Proving the ground-state spin of a seven-site cluster with 13 bonds as the repulsion varies

The seven sites have one orbital each, and the 13 bonds are 1–2–3–4–5–6, 1–3, 1–4, 2–4, 2–5, 2–6, 2–7, 3–7 and 4–6. The Hamiltonian is H = −t Σ hᵢⱼ + U Σ nᵢ↑nᵢ↓ + V Σ (nᵢ − 1)(nⱼ − 1), where hᵢⱼ = Σσ (c†ᵢσ cⱼσ + h.c.) hops along a bond. Here t = 1 and V = 2 on the bonds, so energies are in units of t.

E(S) is the finite model's lowest energy with eight electrons and total spin S. Which spin is lowest at each point of 1.5 ≤ U ≤ 6?

Lower bounds are rounded down, intervals where the spin is proved are rounded inwards, and those that contain a crossing outwards. Percentages come from the printed intervals.

The one-electron levels are −4.023, −1.235, −0.261, 1 (twice), 1.649 and 1.871, so eight free electrons leave an open shell, with two in the two orbitals at 1. Values on a grid prove nothing in between, but each E is a minimum of functions linear in U, and so is concave. It therefore lies above the chord through any two lower bounds, between their points, and below the straight line ⟨H(U)⟩ of any one trial state, whose slope is that state's number of doubly occupied sites. The lower bounds below come from verified Cholesky factorizations (the numbers of multiplets are 490 for S = 0 and 588 for S = 1; 1.2 s in all), and the lines from the lowest state at each point, rounded upwards.

U | E(0) ≥ | line above E(0) | E(1) ≥ | line above E(1) | other spins ≥
1.5 | −9.9571 | −14.4465 + 2.9931U | −9.7478 | −13.6124 + 2.5765U | −6.6338
2.2 | −7.9639 | −13.5337 + 2.5319U | −7.9753 | −13.439 + 2.4836U | −5.3770
2.5 | −7.2153 | −13.3592 + 2.4576U | −7.2374 | −13.3239 + 2.4347U | −4.8478
3 | −6.0198 | −12.9854 + 2.3219U | −6.0435 | −13.0562 + 2.3377U | −3.9808
3.5 | −4.8960 | −12.4949 + 2.1712U | −4.9035 | −12.6691 + 2.2188U | −3.1356
3.7 | −4.4681 | −12.2682 + 2.1082U | −4.4650 | −12.4767 + 2.1654U | −2.8045
4 | −3.8498 | −11.9044 + 2.0137U | −3.8280 | −12.149 + 2.0803U | −2.3160
4.4 | −3.0689 | −11.3964 + 1.8927U | −3.0195 | −11.6525 + 1.9621U | −1.6811
5 | −1.9827 | −10.6475 + 1.733U | −1.8945 | −10.8475 + 1.7907U | −0.7661
6 | −0.3561 | −9.5536 + 1.533U | −0.2258 | −9.5867 + 1.5602U | 0.6563

The lines above E(0) from U = 5 and 6 meet at U ≈ 5.4695, at a height of −1.1689. The nearest rival chord, under E(1), is at −1.1110 there and clears both ends too, so S = 0 on that whole interval. Between U = 1.5 and 2.2, the chord under E(1) minus the line −14.4465 + 2.9931U above E(0) goes from 0.20905 to −0.11362, which gives S = 0 from 1.5 up to 1.95. Between U = 3.5 and 3.7, the chord under E(0) minus the line −12.6691 + 2.2188U above E(1) goes from 0.0073 to −0.00856, which gives S = 1 from 3.5 up to 3.59. The points were chosen one at a time, each near the middle of a long stretch that was still open. Using every interval's chords and the lines from its two ends, they decide this much:

point added | proved | share of the range left open
1.5 and 6 | S = 0 on (1.5, 1.73) and (5.78, 6) | 90%
4 | S = 0 on (1.5, 1.83), (3.94, 4.1) and (5.52, 6) | 78%
3 | S = 0 on (1.5, 1.89), (3.9, 4.1) and (5.52, 6); S = 1 on (2.92, 3.13) | 72%
5 | S = 0 on (1.5, 1.89), (3.9, 4.26) and (4.57, 6); S = 1 on (2.92, 3.13) | 47%
2.5 | S = 0 on (1.5, 1.93), (3.9, 4.26) and (4.57, 6); S = 1 on (2.43, 3.13) | 35%
3.5 | S = 0 on (1.5, 1.93), (3.85, 4.26) and (4.57, 6); S = 1 on (2.43, 3.55) | 25%
2.2 | S = 0 on (1.5, 1.95), (3.85, 4.26) and (4.57, 6); S = 1 on (2.17, 3.55) | 18%
4.4 | S = 0 on (1.5, 1.95) and (3.85, 6); S = 1 on (2.17, 3.55) | 12%
3.7 | S = 0 on (1.5, 1.95) and (3.67, 6); S = 1 on (2.17, 3.59) | 6.7%

The singlet and the triplet cross somewhere in 1.95 ≤ U ≤ 2.17. At U = 2.2 their lines' slopes are 2.5319 and 2.4836, so raising U favours the triplet. The triplet and the singlet cross somewhere in 3.59 ≤ U ≤ 3.67. At U = 3.7 their lines' slopes are 2.1654 and 2.1082, so raising U favours the singlet.